An image state outside a dielectric in a pressing field and a parallel magnetic field

The image charge is 0.5, and its plane lies β = 1 behind the wall, so v = 0.125/(z + 1). In atomic units H = −½ d²/dz² + V on the continuum z > 0, with a hard wall at 0 and V = −v + 0.001z + 0.000002z², for B = 0.002 and an orbit centred on the wall. Enclose E, the lowest level.

Bounds are rounded outwards (lower ones down, upper ones up), and coefficients so as to lower each tangent and raise the parabola. Gaps and percentages come from the printed numbers.

Near 0, v ≈ 0.125 − 0.125z, and far out v ≈ 0.125/z − 0.125/z². Since V ≥ −0.125/z, the Coulomb level with no nodes, n = 1, gives E ≥ −0.125²/(2·1²) = −1/128. V is convex in 1/z, so it lies above its tangent at z = 7, 0.01234 − 0.1461/z. Hence E ≥ 0.01234 − 0.1461²/(2·1²) ≥ 0.00166. V is concave in z², so it lies below the parabola −0.01152 + 0.0001037z² that touches at z = 10. Its frequency is ω = √0.0002074, so E ≤ −0.01152 + 1.5ω ≤ 0.01009.

The positive function ψ = z (z + 22)^(6.38) exp(−0.356z) has
  Hψ/ψ = V − 0.063368 + 0.066/z + 2.56128/(z + 22) − 17.1622/(z + 22)².
Interval arithmetic shows that this exceeds 0.0052 everywhere, so by Barta's theorem E does too.
Some values, each from the unrounded v:
z | z·v | V | tangent | parabola | Hψ/ψ
0.3 | 0.0288 | −0.0959 | −0.475 | −0.0115 | 0.141
0.9 | 0.0592 | −0.0649 | −0.150 | −0.0114 | 0.0242
2 | 0.0833 | −0.0397 | −0.0607 | −0.0111 | 0.00690
5 | 0.104 | −0.0158 | −0.0169 | −0.00893 | 0.00537
7 | 0.109 | −0.00853 | −0.00853 | −0.00644 | 0.00545
9 | 0.113 | −0.00334 | −0.00389 | −0.00312 | 0.00539
10 | 0.114 | −0.00116 | −0.00227 | −0.00115 | 0.00535
20 | 0.119 | 0.0148 | 0.00504 | 0.0300 | 0.00603
50 | 0.123 | 0.0525 | 0.00942 | 0.248 | 0.0228

Temple's E ≥ ⟨H⟩ − variance/(ρ − ⟨H⟩) needs a floor ρ under all but one level. The tangent at z = 13, with n = 2, gives 0.02637 − 0.2856²/(2·2²) ≥ 0.01617. That is used as ρ. The trial φ = z (1 + 0.23z)exp(−0.23z) has Hφ = z (0.07935 − 0.0060835z)exp(−0.23z) + Vφ, so ⟨H⟩ ≈ 0.011335714 − 0.015244356 + 0.009316770 + 0.000218742 = 0.005626870, the first term being kinetic, with variance 2.45e-6. Subtracting 2.45e-6/0.0105 gives E ≥ 0.00539.

Lehmann's and Ritz's bounds from z (1 + αz)exp(−αz), with a geometric sequence of α chosen afresh in each row. The moments (uncertified) are Ritz's, and the variance is that of the mixture with the highest Temple bound. Gaps are relative to the last ⟨v⟩.
functions | first α | ratio | ⟨z⟩ | ⟨v⟩ | variance | lower | upper | gap/⟨v⟩ | seconds, given the α
1 | 0.23 | – | 9.32 | 0.0152 | 2.4e-6 | 0.00539 | 0.00563 | 0.016 | 0.01
2 | 0.17 | 1.2 | 9.30 | 0.0151 | 1.8e-6 | 0.00542 | 0.00560 | 0.012 | 0.01
3 | 0.28 | 1.2 | 9.29 | 0.0151 | 1.2e-7 | 0.005577 | 0.005589 | 7.9e-4 | 0.01
5 | 0.3 | 1.2 | 9.28 | 0.0151 | 1.1e-8 | 0.0055859 | 0.0055870 | 7.3e-5 | 0.02
8 | 0.2 | 1.3 | 9.28 | 0.0151 | 3.1e-9 | 0.00558659 | 0.00558687 | 1.9e-5 | 0.02
12 | 0.2 | 1.2 | 9.28 | 0.0151 | 9.3e-12 | 0.00558682138 | 0.00558682225 | 5.8e-8 | 0.03

So 0.00558682138 ≤ E ≤ 0.00558682225. Half of the variance comes from z < 5.2 with one function, and from z < 3.5 with 12. Relative to ⟨v⟩, the earlier lower bounds fall short of the best upper one by 89% (Coulomb), 26% (tangent) and 2.6% (Barta).

Varying B:
B | tangent | parabola | lower | upper
0.0007 | 0.00158 | 0.0099 | 0.005397 | 0.005399
0.0014 | 0.00161 | 0.00998 | 0.005477 | 0.005478
0.002 | 0.00166 | 0.01009 | 0.005586 | 0.005587
0.0028 | 0.00175 | 0.01028 | 0.005788 | 0.005790
0.0056 | 0.00229 | 0.01147 | 0.006955 | 0.006956